Necessary and sufficient conditions for the well e^(−r)/(r(1 + r)) to bind

In the continuum in three dimensions, H = −∇² − g v(r) (ħ = 1, mass ½), with v(r) = e^(−r)/(r(1 + r)). For angular momenta ℓ = 0, 1, 2, 5, 6, 7 and 10, bound the coupling at which the first bound state appears.

Bounds and their coefficients are rounded outwards (lower bounds down, sufficient couplings up). The table of lower bounds and the errors come from the printed numbers.

With t = ln r and λ = ℓ + ½, a sector binds exactly when some w(t), which stands for √r times the radial function, has ∫(w′² + λ²w²) dt < g∫q w² dt, where q = r²v. Hölder's inequality and the sharp Sobolev inequality on the line then require g^p I(p) ≥ C(2λ)^(2p−1), with I(p) = ∫q^p dt and C = p^p Γ(p)²/((p − 1)^(p−1) Γ(2p)) (Glaser–Martin–Grosse–Thirring). p = 1 is Bargmann's condition.

I(1) = ∫ e^(−r)/(1 + r) dr ≈ 0.596347, so g ≥ 3.3537λ
I(5/4) = ∫ r^(1/4) e^(−5r/4)/(1 + r)^(5/4) dr ≈ 0.354583, so g ≥ 5.9100λ^(6/5)
I(3/2) = ∫ √r e^(−3r/2)/(1 + r)^(3/2) dr ≈ 0.216115, so g ≥ 7.0912λ^(4/3)
I(2) = ∫ r e^(−2r)/(1 + r)² dr ≈ 0.0839859, so g ≥ 7.9688λ^(3/2)
I(3) = ∫ r²e^(−3r)/(1 + r)³ dr ≈ 0.0139630, so g ≥ 8.0189λ^(5/3)
I(4) = ∫ r³e^(−4r)/(1 + r)⁴ dr ≈ 0.00247598, so g ≥ 7.6922λ^(7/4)
I(6) = ∫ r⁵e^(−6r)/(1 + r)⁶ dr ≈ 0.0000852267, so g ≥ 7.1121λ^(11/6)
p → ∞ is Hardy's bound. q peaks at r ≈ 0.618, where dq/dr = −(−1 + r + r²)e^(−r)/(1 + r)² vanishes, and q ≤ 0.20589 gives g ≥ 4.8569λ².

The resulting lower bounds on g are:
ℓ | p = 1 | 5/4 | 3/2 | 2 | 3 | 4 | 6 | ∞
0 | 1.67 | 2.57 | 2.814 | 2.817 | 2.52 | 2.28 | 1.99 | 1.21
1 | 5.03 | 9.61 | 12.1 | 14.6 | 15.761 | 15.63 | 14.95 | 10.9
2 | 8.38 | 17.7 | 24.0 | 31.4 | 36.9 | 38.23 | 38.15 | 30.3
5 | 18.4 | 45.7 | 68.8 | 102 | 137 | 151 | 161.9 | 146
6 | 21.7 | 55.8 | 86.0 | 132 | 181 | 203 | 219.9 | 205
7 | 25.1 | 66.3 | 104 | 163 | 230 | 261 | 285 | 273
10 | 35.2 | 99.3 | 163 | 271 | 403 | 471 | 529 | 535

As v never rises, the s wave also needs √g ∫√v dr ≥ π/2 (Calogero–Cohn), and ∫√v dr ≈ 1.97933 gives g ≥ 0.62.

Any trial w gives a sufficient coupling, the left side's integral over the right's. Calogero's has a kink at r = R, and the Sobolev optimizers are smooth.
ℓ = 0: √min(r/R, R/r) with R = 0.53 gives 1/0.28209, or 3.55. sech(ln(r/0.46)/2) gives (4/3)/0.458769, or 2.907.
ℓ = 1: min(r/R, R/r)^(3/2) with R = 0.58 gives 3/0.12680, or 23.7. sech²(3 ln(r/0.54)/4) gives (24/5)/0.302607, or 15.863.
ℓ = 2: min(r/R, R/r)^(5/2) with R = 0.61 gives 5/0.079769, or 62.7. sech³(5 ln(r/0.57)/6) gives (64/7)/0.236876, or 38.60.
ℓ = 5: min(r/R, R/r)^(11/2) with R = 0.62 gives 11/0.037172, or 296. sech⁸(11 ln(r/0.59)/16) gives (32768/1105)/0.18013569, or 164.623.
ℓ = 6: min(r/R, R/r)^(13/2) with R = 0.62 gives 13/0.031515, or 413. sech⁸(13 ln(r/0.6)/16) gives (32768/935)/0.154779, or 226.43.
ℓ = 7: min(r/R, R/r)^(15/2) with R = 0.61 gives 15/0.027347, or 549. sech⁸(15 ln(r/0.6)/16) gives (98304/2431)/0.135480, or 298.5.
ℓ = 10: min(r/R, R/r)^(21/2) with R = 0.61 gives 21/0.019569, or 1074. sech⁸(21 ln(r/0.61)/16) gives (688128/12155)/0.0982390, or 576.3.

A validated node count gives the true thresholds, and relative errors are measured from the middle of its interval. The table has them for the better upper bound and for the best finite p above. Its last columns share out the latter's loss, unless that is negligible, between the two inequalities, in the true state (uncertified).
ℓ | between | upper bound's error | p | its error | Hölder's share | Sobolev's
0 | 2.8770 and 2.8771 | 1.0% | 2 | 2.1% | 71% | 29%
1 | 15.8344 and 15.8345 | 0.18% | 3 | 0.46% | 73% | 27%
2 | 38.462 and 38.463 | 0.36% | 4 | 0.60% | 62% | 38%
5 | 164.5806 and 164.5807 | 0.026% | 6 | 1.6% | 54% | 46%
6 | 226.043 and 226.044 | 0.17% | 6 | 2.7% | 53% | 47%
7 | 297.22 and 297.23 | 0.43% | 6 | 4.1% | 53% | 47%
10 | 569.03 and 569.04 | 1.3% | 6 | 7.0% | 53% | 47%